Moment hierarchy for the spin-1/2 Heisenberg model on the triangle-decorated PtS net, J = (1, −0.3, 0.5)

Spins 1/2 sit on the infinite PtS net with an extra site joined to both ends of every bond. Its 3D cell has twelve sites (A1, A2, B1, B2, C1 to C8), and B1(0,−1,0) is B1 shifted by (0,−1,0) cells. Each cell's 24 bonds form three symmetry classes:
class 1, J₁ = 1: A1–B1, A1–B1(0,−1,0), A1–B2(0,0,1), A1–B2(0,−1,1), A2–B1, A2–B1(−1,0,0), A2–B2, A2–B2(−1,0,0) (original bonds, making a connected net)
class 2, J₂ = −0.3: A1–C2(0,−1,1), A1–C4, A1–C6, A1–C7, A2–C1, A2–C3, A2–C5(−1,0,0), A2–C8 (making four-arm stars)
class 3, J₃ = 0.5: B1–C1, B1–C3(1,0,0), B1–C6(0,1,0), B1–C7, B2–C2, B2–C4(0,0,−1), B2–C5, B2–C8 (making four-arm stars)
H = Σ J Sᵢ·Sⱼ counts each bond once, with ħ = 1. Bound the ground-state energy per site, e.

Bounds and proved ranges are rounded outwards (lower ends down, upper ends up), and a tiny safety margin can shift even round values. Gaps and percentages come from the printed numbers.

Let c₁, c₂, c₃ be the means of ⟨S·S⟩ over each class. Then e = (2/3)c₁ − 0.2 c₂ + (1/3)c₃. Squares give a first bound. Their four-spin terms cancel by S×S = iS, and an unbonded pair is given its extreme S·S.
Let S be B1's spin, and L₁ the sum over A1, A1(0,1,0), A2, A2(1,0,0) and L₃ the sum over C1, C3(1,0,0), C6(0,1,0), C7. For U = −3.8 S − 0.5 L₁ − 0.2 L₃ + iS×(L₁ + 0.5 L₃) and V = 1.9 + S·(L₁ + 0.5 L₃),
  0 ≤ U†·U + V² = 14.44 + 13.2 S·L₁ + 6.77 S·L₃ + L₁² + 0.95 L₁·L₃ + 0.2275 L₃².
On average S·L₁ = 4c₁, S·L₃ = 4c₃, L₁² ≤ 6, L₁·L₃ ≤ 3 + 4c₂ and L₃² ≤ 6, so 52.8 c₁ + 3.8 c₂ + 27.08 c₃ ≥ −24.655.
Let S be C1's spin, and L₂ the spin of A2 and L₃ the spin of B1. For U = 0.4 S − 0.5 L₂ + iS×(L₂ + 0.1 L₃) and V = −0.2 + S·(L₂ + 0.1 L₃),
  0 ≤ U†·U + V² = 0.16 − 3.6 S·L₂ − 0.13 S·L₃ + L₂² + 0.15 L₂·L₃ + 0.0075 L₃².
On average S·L₂ = c₂, S·L₃ = c₃, L₂² = 0.75, L₂·L₃ = c₁ and L₃² = 0.75, so 0.15 c₁ − 3.6 c₂ − 0.13 c₃ ≥ −0.915625.
Multiplying by 0.01251 and 0.04149 and adding gives e ≥ −0.34643 + R, with the remainder R = −0.00009 c₁ − 0.09818 c₂ − 0.00005 c₃ (rounded away from zero). Since c₁ ≤ 1/4, c₂ ≤ 1/4 and c₃ ≤ 1/4, R ≥ −0.02458. So e ≥ −0.3711.

Any state bounds e from above. These repeat a unit along the given cell vectors, perhaps with commuting or disjoint gates on top, so that interval arithmetic can evaluate them on the infinite lattice.
optimized unit | repeated by | e ≤
twelve unentangled spins | (1,0,0) (0,1,0) (0,0,1) | −0.3 + 10⁻⁶
twelve spins with 24 commuting gates exp(−iθSᶻSᶻ), one a bond, in local axes | (1,0,0) (0,1,0) (0,0,1) | −0.3471
one 16-site and eight 1-site clusters | (1,1,0) (1,−1,0) (0,0,1) | −0.3278
one 16-site and eight 1-site clusters joined by three 4-site gates | (1,1,0) (1,0,−1) (1,−1,0) | −0.3423

The matrix ⟨P†Q⟩ over any list of operators is positive semidefinite in every state. A ground state averaged over symmetries keeps its energy, so entries can be equated under translations and 16 point operations, and many vanish or coincide by spin symmetries and time reversal. Optimizing over the remaining entries, or moments, is a semidefinite program, whose dual certificate is verified in interval arithmetic. Lists are centred on A1, B1 and C1, with 1 included, and reach is the sum of an operator's sites' distances from the centre, in bonds. For example, with A1, B1, C4 as sites 0 to 2, the matrix's real part, summed over components, includes
P \ Q | S₀ | S₁ | S₂ | iS₀×S₁ | iS₀×S₂
S₀ | 3/4 | c₁ | c₂ | −c₁ | −c₂
S₁ | c₁ | 3/4 | ⟨S₁·S₂⟩ | c₁ | 0
S₂ | c₂ | ⟨S₁·S₂⟩ | 3/4 | 0 | c₂
iS₀×S₁ | −c₁ | c₁ | 0 | 3/8 − (1/2)c₁ | (1/2)⟨S₁·S₂⟩
iS₀×S₂ | −c₂ | 0 | c₂ | (1/2)⟨S₁·S₂⟩ | 3/8 − (1/2)c₂

rung | operators added (how many at each centre) | moments | e ≥ | relative gap to −0.3471 | uncertified c₁, c₂, c₃ | seconds
1 | Sᵢ to reach 1 (9+9+3) | 18 | −0.9001 | 159% | −0.75, 0.75, −0.75 | <0.1
2 | Sᵢ to reach 2 (31+31+15) | 92 | −0.9001 | 159% | −0.75, 0.75, −0.75 | <0.1
3 | Sᵢ·Sⱼ on bonds to reach 2 (12+12+3) | 107 | −0.4482 | 29% | −0.45, 0.24, −0.31 | <0.1
4 | Sᵢ×Sⱼ on bonds to reach 3 (36+36+15) | 347 | −0.3725 | 7.3% | −0.33, 0.24, −0.32 | 0.2
5 | rank-2 SᵢSⱼ on bonds to reach 2 (12+12+3) | 347 | −0.3725 | 7.3% | −0.33, 0.24, −0.32 | 0.2
6 | products of spins two steps apart to reach 2 (138+138+36) | 1280 | −0.3544 | 2.1% | −0.32, 0.23, −0.29 | 2
7 | three-spin products to reach 2 (112+112+4) | 1280 | −0.3536 | 1.9% | −0.31, 0.23, −0.29 | 3
8 | Sᵢ to reach 3 (83+83+46); Sᵢ·Sⱼ on bonds to reach 5 (104+104+56); rank-2 SᵢSⱼ on bonds to reach 3 (36+36+15); three-spin products to reach 3 (208+208+52) | 4427 | −0.3524 | 1.5% | −0.31, 0.23, −0.29 | 39
Rank 2 is the symmetric traceless part of the tensor product, and pairs two steps apart get all three products. Three-spin products live on connected triples, as Sᵢ(Sⱼ·Sₖ) and Sᵢ·(Sⱼ×Sₖ). The levels of an eight-arm star require 4c₁ + 4c₃ ≥ −2.5, but rungs 1, 2, 3, 4 and 5 have −6.00, −6.00, −3.04, −2.60 and −2.60. Rung 6 has −2.44.

Starting from rung 7's −0.3536, each group of operators is either dropped or extended by one shell, and the extensions' gains were used to choose rung 8:
operators | e ≥ if dropped | next reach (how many) | moments | e ≥ if extended
Sᵢ | −0.3573 | 3 (83+83+46) | 2467 | −0.3530
Sᵢ·Sⱼ on bonds | −0.3536 | 3 (36+36+15) | 1547 | −0.3535
Sᵢ×Sⱼ on bonds | −0.3570 | 4 (48+48+22) | 1636 | −0.3536
rank-2 SᵢSⱼ on bonds | −0.3536 | 3 (36+36+15) | 1547 | −0.3536
products of spins two steps apart | −0.3569 | 3 (222+222+72) | 2490 | −0.3530
three-spin products | −0.3544 | 3 (208+208+52) | 1547 | −0.3527
Dropping Sᵢ costs most, 0.0037 or 57% of that rung's gap. Of the extensions that were run, that of three-spin products gains most, 0.0009 or 14% of that rung's gap. Adding Sᵢ·Sⱼ on bonds gained 0.4519 at first, but none of that is lost by dropping them now.

Rung 8 raises the −0.3711 worked out above to −0.3524, with a separate certificate that isn't printed. So −0.3524 ≤ e ≤ −0.3471, which is 0.0471 to 0.0524 below the unentangled state's −0.3. Quantum Monte Carlo on 1728 sites at temperature 1/40 gives an uncertified −0.3499 ± 0.0001, 47% of the way from the lower bound to the upper. Minimizing and maximizing a mean under rung 7 and e ≤ −0.3471 bounds it too.
symmetry-averaged mean | rung 8, uncertified | best trial state | proved range
c₁ | −0.312 | −0.300 | −0.335 to −0.283
c₂ | 0.233 | 0.236 | 0.204 to 0.247
c₃ | −0.293 | −0.300 | −0.331 to −0.241
S·S on A1–C2(0,0,1) (2 steps) | 0.234 | not run | ≥ 0.186
S·S on A1–C1 (2 steps) | 0.234 | not run | ≥ 0.191
S·S on A1–C3 (3 steps) | 0.234 | not run | ≥ 0.094
S·S on A1–B1(1,0,0) (3 steps) | −0.210 | not run | not run
S·S on A1–A1(1,0,0) (4 steps) | 0.227 | not run | not run

At other values of J₂, rung 7 and a state with commuting gates, its repeating unit and angles chosen afresh for each row, give these bounds, beside the rung's uncertified means:
J₂ | e ≥ | e ≤ | relative gap | c₁ | c₂ | c₃ | S·S on A1–C2(0,0,1)
−0.9 | −0.4485 | −0.4423 | 1.4% | −0.31 | 0.24 | −0.30 | 0.24
−0.7 | −0.4165 | −0.4104 | 1.5% | −0.31 | 0.24 | −0.30 | 0.24
−0.5 | −0.3849 | −0.3787 | 1.6% | −0.31 | 0.24 | −0.30 | 0.24
−0.1 | −0.3228 | −0.3158 | 2.2% | −0.32 | 0.23 | −0.29 | 0.23
0.1 | −0.2930 | −0.2848 | 2.9% | −0.32 | 0.22 | −0.28 | 0.22
0.5 | −0.2830 | −0.2395 | 18% | −0.28 | −0.14 | −0.14 | 0.08